Temple and Schur bounds for Cu₄Ni as an edge-capped square

Sites 1, 2, 3, 4 are Cu²⁺ (s = 1/2); site 5 is Ni²⁺ (s = 1). H = Σ J Sᵢ·Sⱼ over 6 bonds (model values, cm⁻¹):
J = 40 on 1–5, 2–5
J = 20 on 1–2, 1–4, 2–3, 3–4
Bound E(S), the lowest energy of total spin S, and find the ground state's spin.

Bounds are rounded outwards (lower ones down, upper ones up), and the squared elements w and the terms of Schur's sum are rounded up. Errors and differences come from the printed numbers.

With S(…) summing spins, H is H₀ = 20 S₁·S₂ + 40 S(1,2)·S₅ + 20 S₃·S₄ plus V = 20 S₁·S₄ + 20 S₂·S₃. If S(1,2), S(1,2,5) and S(3,4) have spins a, b and c, H₀ has Kambe's levels ε = −10 a(a+1) + 20 b(b+1) + 10 c(c+1) − 70. Piece by piece,
  20 S₁·S₄ ≥ −20×(1/2)×(1/2 + 1) = −15
  20 S₂·S₃ ≥ −20×(1/2)×(1/2 + 1) = −15
So V ≥ −15 − 15 = −30.

By Weyl, a sector's nth level is at least its nth ε − 30; ρ is this bound for n = 2. Its first Kambe state has ⟨H⟩ = η ≥ E, where each bond of V adds J × projection factors × the dot product of the groups it joins. V's squared elements w to other states follow from 6j symbols, and only nonzero ones are listed. Temple gives E ≥ η − Σw/(ρ − η) if η < ρ. The Schur complement gives E ≥ L if L < ρ and Σ w/(ε − 30 − L) ≤ η − L.

S = 0, 3 multiplets: (a, b, c) = (1, 0, 0) at ε = −90, (1, 1, 1) at −30, (0, 1, 1) at −10.
  η = −90 + 0 + 0 = −90, and ρ = −60.
  To (0, 1, 1) at −10: w = (20 + 20)²×1/16 = 100
  Temple: E ≥ −90 − 100/30 ≥ −93.34.
  Schur: L = −91.93 works, as 100/51.93 ≤ 1.9257 ≤ 1.93.

S = 1, 6 multiplets: (a, b, c) = (1, 0, 1) at ε = −70, (1, 1, 0) at −50, (0, 1, 0) at −30, (1, 1, 1) at −30, …
  η = −70 + 0 + 0 = −70, and ρ = −80.
  To (0, 1, 0) at −30: w = (20 + 20)²×1/48 < 33.34
  To (1, 1, 1) at −30: w = (20 + 20)²×1/12 < 133.4
  Temple fails, as η ≥ ρ.
  Schur: L = −80.01 works, as 33.34/20.01 + 133.4/20.01 ≤ 1.667 + 6.667 = 8.334 ≤ 10.01. Only L < ρ stops L from rising, although V doesn't couple the first state to the second.

Diagonalization certifies −91.232 ≤ E(0) ≤ −91.231. Errors from that upper end, relative to η − E ≈ −90 + 91.231 = 1.231, with Schur and Ritz keeping the lowest Kambe states exactly:
  Weyl: ≥ −120 (2337%)
  Temple: ≥ −93.34 (171%)
  1 to 2 states: ≥ −91.93 (57%), ≤ −90 (100%)
Second-order perturbation theory, −90 − 100/80 ≈ −91.250, is too low by 1.5% of η − E.

For other spins Weyl gives E(2) ≥ −60 from (1, 1, 1), E(3) ≥ 20 from (1, 2, 1). So S = 0 is lowest, by between −80.01 + 91.231 = 11.221 and −70 + 91.232 = 21.232 cm⁻¹.